How strongly can electrons and light ions of charge 2 bind?

Electrons of charge −1 and mass 1 neutralize ions of charge 2 and mass 0.5, in three dimensions, with Coulomb forces, in Hartree units. Both are fermions, whose numbers of flavours (spins and valleys, electrons first) are (2, 4), (2, 8), (4, 2), (6, 2) or (8, 8). We bound e, the least energy per ion over all numbers of particles.

The ratios of lower to upper bounds come from the printed numbers, and are rounded up.

Freeze one species, and let the other, with ν flavours and density ρ, move among them. By the Lieb–Thirring inequality its kinetic energy is at least K∫ρ^(5/3), with K = 0.3(6π²/(1.456ν))^(2/3)/m, where the geometric mean mass m is 1 for electrons and 0.5 for ions. Each step is rounded to the safe side.

Baxter's inequality bounds the whole Coulomb energy by −pΣ1/Dᵢ, Dᵢ being a moving particle's distance to the nearest frozen one, and p = 5 for electrons or 8 for ions. Add and subtract μ for each moving particle. Minimizing over ρ, the well (p/r − μ)₊ around each frozen particle costs at most w/√μ, with w = (π²/2)(0.6/K)^(3/2)p³. So e ≥ −2μ − w/√μ for electrons, and −μ − 2w/√μ for ions.

Flavours | (2, 4) | (2, 8) | (4, 2) | (6, 2) | (8, 8)
electrons move: K | 2.235 | 2.235 | 1.408 | 1.074 | 0.8869
w | 85.81 | 85.81 | 171.6 | 257.6 | 343.3
best μ | 7.72 | 7.72 | 12.3 | 16.1 | 19.5
e ≥ | −46.4 | −46.4 | −73.6 | −96.4 | −117
ions move: K | 2.816 | 1.773 | 4.470 | 4.470 | 1.773
w | 248.5 | 497.4 | 124.3 | 124.3 | 497.4
best μ | 39.5 | 62.8 | 24.9 | 24.9 | 62.8
e ≥ | −119 | −189 | −74.8 | −74.8 | −189

Thomas–Fermi theory keeps the screening. By Teller's theorem its molecules lie above their separate atoms. For an atom of charge z, any screened potential zχ(br)/r with χ(0) = 1 gives E ≥ −1.6π(0.6/K)^(3/2)z^(5/2)I/√b − z²bJ/2, with I = ∫χ^(5/2)dy/√y and J = ∫χ′²dy. The best b turns that into −cz^(7/3)/K.

χ(y) | I, a Beta function | J | c ≤
(1 − y)³, cut at 1 | B(1/2, 17/2) = 0.6169 | 9/5 | 2.329
(1 − y)⁷, cut at 1 | B(1/2, 37/2) = 0.4149 | 49/13 | 2.287
(1 + y)^(−9/2) | B(1/2, 43/4) = 0.5469 | 81/40 | 2.235
(1 + y)^(−6) | B(1/2, 29/2) = 0.4695 | 36/13 | 2.241

By the Lieb–Oxford inequality, exchange and correlation gain at most 1.64∫ρ^(4/3). A share x of the kinetic energy caps that at 1.64²/(4xK) for each moving particle (all for unit charge; moving ions have z = 1/2, and 16 times the energy). So e ≥ −a/(1 − x) − s/x, which at best is −(√a + √s)², with the atoms' a = 11.27/K and s = 1.3448/K for electrons, and 14.20/K and 10.7584/K for ions. Finally, split H = (T₁ + θV) + (T₂ + (1 − θ)V) to use both kinetic energies. Bounds −A and −B go with the coupling's square, so e ≥ −θ²A − (1 − θ)²B, or −AB/(A + B) at best.

Flavours | (2, 4) | (2, 8) | (4, 2) | (6, 2) | (8, 8)
electrons move: a | 5.043 | 5.043 | 8.005 | 10.50 | 12.71
s | 0.6018 | 0.6018 | 0.9552 | 1.253 | 1.517
e ≥ | −9.13 | −9.13 | −14.5 | −19.1 | −23.1
ions move: a | 5.043 | 8.010 | 3.177 | 3.177 | 8.010
s | 3.821 | 6.068 | 2.407 | 2.407 | 6.068
e ≥ | −17.7 | −28.1 | −11.2 | −11.2 | −28.1
electrons' θ, by Teller | 0.66 | 0.75 | 0.44 | 0.37 | 0.55
e ≥, both, by Baxter | −33.4 | −37.3 | −37.1 | −42.2 | −72.3
e ≥, both, by Teller | −6.03 | −6.90 | −6.32 | −7.07 | −12.7

From above, distant atoms with two electrons in one spherical 1s orbital and the direction-averaged reduced mass 1/3 give e ≤ −0.9492. Fermi seas at ion density n give tn^(2/3) − un^(1/3), or −u²/(4t) at best.

Flavours | (2, 4) | (2, 8) | (4, 2) | (6, 2) | (8, 8)
t, kinetic | 12.74 | 11.40 | 11.49 | 10.13 | 5.897
u, exchange | 4.205 | 3.722 | 4.431 | 4.244 | 3.033
e ≤, seas | −0.346 | −0.303 | −0.427 | −0.444 | −0.389
best lower/best upper | 6.36 | 7.27 | 6.66 | 7.45 | 13.4

So the matter is stable, and its binding is known to within a factor that runs from 6.36 to 13.4.